Stability against breakup of charges (+4, −3, +3, −3) of masses (∞, 3, 1, 1) in a plane

Four point charges move in a continuous plane, with H = Σ pᵢ²/2mᵢ + Σᵢ<ⱼ qᵢqⱼ/rᵢⱼ and ħ = 1. Particles 1 to 4 have charges +4, −3, +3, −3 and masses ∞, 3, 1, 1. E is the bottom of the spectrum. Labels such as 12 name groups of particles. Is there a bound state, and by how much?

All bounds are rounded outwards (lower ones down, upper ones up), with T and the required −V rounded up. Percentages come from the printed numbers and, except the first trial function's, are rounded down.

By the HVZ theorem the continuum starts at the lowest breakup into two fragments. A trial energy proves binding only against lower bounds on those. A fragment with no attraction counts as 0, and a pair with attraction −g/r and ν = 1/mᵢ + 1/mⱼ has −2g²/ν. Triples are bounded below by a verified local energy (Barta) or by their pairs. Upper bounds come from Gaussians or from their own breakups. Rounded outwards:
12: g = 12, ν = 1/3, energy −864
14: g = 12, ν = 1, energy −288
23: g = 9, ν = 4/3, energy −121.5
34: g = 9, ν = 2, energy −81
123: [−865.55, −864.00], not shown to be below its pair 12
124: [−893.42, −889.59], at least 2.9% below its pair 12
134: [−288.46, −288.00], not shown to be below its pair 14
234: [−123.80, −123.13], at least 1.3% below its pair 23

The breakups are:
fragments | their charges | energy
12 + 34 | +1, 0 | −945
124 + 3 | −2, +3 | [−893.42, −889.59]
123 + 4 | +4, −3 | [−865.55, −864.00]
14 + 23 | +1, 0 | −409.5
134 + 2 | +4, −3 | [−288.46, −288.00]
234 + 1 | −3, +4 | [−123.80, −123.13]
13 + 24 | +7, −6 | 0
The lowest is 12 + 34.

A first trial function is exp(−Σ aᵢⱼrᵢⱼ²), with a₁₂ = 2000, a₁₄ = 1.5, a₂₃ = 0.48, a₃₄ = 31 and the rest zero. Its kinetic energy is Σaν ≈ (2000 × 1/3 + 1.5 × 1 + 0.48 × 4/3 + 31 × 2) ≈ 731. Each ⟨1/r⟩ is √(2π/Ω), where Ω is the pair's resistance in a network of conductances aᵢⱼ: Ω₁₂ = 4.999×10⁻⁴, Ω₁₃ = 0.5234, Ω₁₄ = 0.5070, Ω₂₃ = 0.5236, Ω₂₄ = 0.5072, Ω₃₄ = 0.03188. The potential energy is −12 × 112.1 + 12 × 3.465 − 12 × 3.520 − 9 × 3.464 + 9 × 3.520 − 9 × 14.04 ≈ −1472. The total, about −741, is 22% short of −945.00.

Sums of such Gaussians, with every aᵢⱼ locally optimized as a random search adds terms, under a growing cap on their widths, give in ball arithmetic the upper bounds U. Margins are relative, and rounded down.
Gaussians | U | margin below −945.00 | seconds
1 | −742 | −21.5% | 0.08
3 | −915 | −3.18% | 0.3
8 | −941 | −0.424% | 0.8
20 | −944.80 | −0.0212% | 1.7
60 | −948.87 | 0.409% | 3.6
200 | −949.28 | 0.452% | 12

U first passes −945.00 with 60 Gaussians. The system is bound, by at least 4.28. A separate splitting of H into triples gives E ≥ −970.7, so the binding energy is at most 25.7.

In the last trial state (⟨1/r⟩ is rounded so as to raise the energy, and ⟨r⟩ is uncertified):
pairs | qᵢqⱼ | ⟨1/r⟩ | ⟨r⟩ | ⟨r⟩ of the pair alone
12 | −12 | 142.86 | 0.0141 | 0.0139
13 | +12 | 8.3459 | 0.201 | –
14 | −12 | 13.690 | 0.173 | 0.0417
23 | −9 | 8.5954 | 0.201 | 0.0741
24 | +9 | 12.396 | 0.174 | –
34 | −9 | 17.135 | 0.118 | 0.111
Its potential energy is thus V ≤ −1898.4, and its kinetic energy is found to be T ≤ 2556.3/m₂ + 39.393/m₃ + 57.809/m₄. For other masses the same state, best dilated, gives E ≤ −V²/(4T). That proves binding if it's below each breakup whose fragments don't have opposite charges, since a 1/r tail binds any that do. For example:
change | T | E ≤ | those breakups ≥ | verdict
m₂ × 0.5 | 1801.5 | −500.1 | −513.0 (12 + 34) | undecided
m₂ × 0.9 | 1044.0 | −863.0 | −858.6 (12 + 34) | bound
m₂ × 1.1 | 871.84 | −1033.4 | −1031.4 (12 + 34) | bound
m₂ × 2 | 523.26 | −1721.8 | −1809.0 (12 + 34) | undecided
m₃ × 0.5 | 988.70 | −911.2 | −918.0 (12 + 34) | undecided
m₃ × 0.9 | 953.68 | −944.7 | −940.8 (12 + 34) | bound
m₃ × 1.1 | 945.73 | −952.6 | −948.9 (12 + 34) | bound
m₃ × 2 | 929.61 | −969.2 | −972.0 (12 + 34) | undecided
m₄ × 0.5 | 1007.2 | −894.5 | −918.0 (12 + 34) | undecided
m₄ × 0.9 | 955.73 | −942.7 | −940.8 (12 + 34) | bound
m₄ × 1.1 | 944.05 | −954.3 | −948.9 (12 + 34) | bound
m₄ × 2 | 920.40 | −978.9 | −972.0 (12 + 34) | bound
At the original masses it's enough that −V ≥ 1894.4 > √(4 × 949.31 × 945.00). The repulsions add up to at most 211.8 and can only raise thresholds, so they could all be 1.8% stronger.